A donor in a parabolic dot

The confinement has ω_x = 0.1, ω_y = 1 and ω_z = 2. In effective atomic units and without spin, H = ½p² + 0.005x² + ½y² + 2z² − 1/r. Enclose E, the lowest level with odd parity under x → −x, even parity under y → −y and even parity under z → −z, in the 3D continuum.

Bounds, including intermediate ones, are rounded outwards (lower ones down, upper ones up). Gaps and percentages come from the printed numbers.

Expanded, H = H₀ − 1/r with H₀ = ½p² + 0.005x² + ½y² + 2z². Its normal modes have Ω = 0.1 along x, with one quantum of 0.1 for the odd parity; Ω = 1 along y; Ω = 2 along z. So its spectrum in the sector starts at E₀ = 1.65.

Dropping the harmonic terms leaves the Coulomb level n = 2, so E ≥ −1/8. Giving 0.17p² to the attraction puts its level n = 2 at −0.125/0.34. Then H₀ − 0.17p² starts at 1.65·√0.66 ≥ 1.3404. Together, E ≥ 0.9727. From above, the trial function r e^(−λr) with nℓ, abs(m) = 2p, 1 has ⟨H⟩ = 0.5λ² − 0.5λ + 3.7725/λ², and λ = 1.8 gives E ≤ 1.8844.

To prove E ≥ ε, show that H − ε has no negative eigenvalue. For a share t of the kinetic energy, write H − ε = [t(p² + λ²)/2 − 1/r] + W. The bracket is diagonal in the Sturmians, which are Coulomb functions with the common exponent λ and ⟨1/r⟩ = 1. Its entries are tλn − 1, with n = radial nodes + ℓ + 1, so only the first few are negative. If W ≥ 0, then W ≥ WP(PWP)⁻¹PW for any projector P (Aronszajn), and with P on a few Sturmians that leaves a finite matrix. For one function φ, with w = ⟨s, Wφ⟩ on each Sturmian s, the determinant changes sign, so that one negative eigenvalue is lifted, if ⟨φ, Wφ⟩ + Σw²/(tλn − 1) < 0. Sturmians left out of a table have w = 0.

Take t = 0.18, λ = 2.2 and ε = 1.05. Then H₀ − 0.09p² starts at 1.65·√0.82 ≥ 1.4941. That is at least ε + tλ²/2 = 1.4856, so W ≥ 0. For the single Sturmian φ with nℓ, abs(m) = 2p, 1,
  Wφ = [3.608/r − 3.47 + 0.005x² + ½y² + 2z²]φ.
The table has each operator's element between s and φ at λ = 1. By scaling, w is their sum with the weights −3.47/2.2 ≈ −1.5773, 0.005/2.2³ ≈ 4.6957e-4, 0.5/2.2³ ≈ 0.046957 and 2/2.2³ ≈ 0.18783, plus 3.608 for s = φ.
s (nℓ, abs(m)) | overlap | x² | y² | z² | w | tλn − 1 | w²/(tλn − 1)
2p, 1 | 2 | 9 | 3 | 3 | 1.162 | −0.208 | −6.492
3p, 1 | −1 | −27/2 | −9/2 | −9/2 | 0.5144 | 0.188 | 1.407
4p, 1 | 0 | 27√10/10 | 9√10/10 | 9√10/10 | 0.6722 | 0.584 | 0.7737
4f, 3 | 0 | 6 | −6 | 0 | −0.2789 | 0.584 | 0.1332
4f, 1 | 0 | −6√15/5 | −2√15/5 | 8√15/5 | 1.089 | 0.584 | 2.031
5p, 1 | 0 | −9√5/10 | −3√5/10 | −3√5/10 | −0.1584 | 0.98 | 0.02560
5f, 3 | 0 | −3√2/2 | 3√2/2 | 0 | 0.09861 | 0.98 | 0.0099
5f, 1 | 0 | 3√30/10 | √30/10 | −2√30/5 | −0.3850 | 0.98 | 0.1513
The last column and ⟨φ, Wφ⟩ = 1.162 add up to −0.80 < 0. That lifts the bracket's only negative entry, so E ≥ 1.05.

Now P takes all Sturmians with n ≤ N. The upper bound is Rayleigh–Ritz's in the same shells, with its own λ, and both are checked in interval arithmetic.
N | functions | λ | t | lower | upper | gap/binding | seconds, given λ
2 | 1 | 2.1 | 0.19 | 1.06 | 1.89 | 1.9 | 0.01
3 | 2 | 1.7 | 0.24 | 1.09 | 1.76 | 1.5 | 0.02
4 | 5 | 2.4 | 0.137 | 1.136 | 1.41 | 0.63 | 0.03
6 | 14 | 3 | 0.089 | 1.167 | 1.280 | 0.26 | 0.01
8 | 30 | 3 | 0.085 | 1.195 | 1.240 | 0.10 | 0.02
11 | 70 | 3 | 0.083 | 1.2065 | 1.2232 | 0.038 | 0.03
15 | 168 | 3 | 0.0819 | 1.2123 | 1.2150 | 0.0062 | 0.2
21 | 440 | 4 | 0.0494 | 1.21338 | 1.21359 | 4.8e-4 | 2
The binding energy obeys 0.43641 ≤ E₀ − E ≤ 0.43662, and relative gaps use its lower end. The earlier lower bounds fall short of the best upper one by 307% (free atom), 55% (shared kinetic energy) and 37% (one-function projection). For a host like CdTe (mass 0.1, permittivity 10) the energy unit is 27.2 meV, so this level lies about 11.9 meV below E₀.

Keeping only the lowest angular momenta, at N = 15 and the same λ, with t searched afresh:
max ℓ | its weight in ψ at N = 21 (uncertified) | lower | upper
1 | 0.7029 | 1.06 | 1.72
3 | 0.2153 | 1.152 | 1.38
5 | 0.0589 | 1.185 | 1.273
7 | 0.0163 | 1.201 | 1.238
9 | 0.0046 | 1.2081 | 1.2230

The best Ritz function's moments (uncertified), with the first trial's in brackets, are ⟨1/r⟩ ≈ 0.555 (0.900), ⟨x²⟩ ≈ 5.17 (1.39), ⟨y²⟩ ≈ 0.464 (0.463) and ⟨z²⟩ ≈ 0.244 (0.463).

Other levels, bounded the same way:
sector | level | lower | upper | level − E ≥ | ≤
even in x, even in y, even in z | 1 | 0.35921 | 0.35932 | −0.85438 | −0.85406
even in x, even in y, odd in z | 1 | 2.77380 | 2.77383 | 1.56021 | 1.56045
odd in x, even in y, odd in z | 1 | 3.2600 | 3.2629 | 2.0464 | 2.0496

Varying a factor on the confining frequencies:
factor | E₀ | binding at least | at most
0.3 | 0.495 | 0.29136 | 0.29138
0.7 | 1.155 | 0.38437 | 0.38453
1 | 1.65 | 0.43641 | 0.43662
1.4 | 2.31 | 0.49432 | 0.49532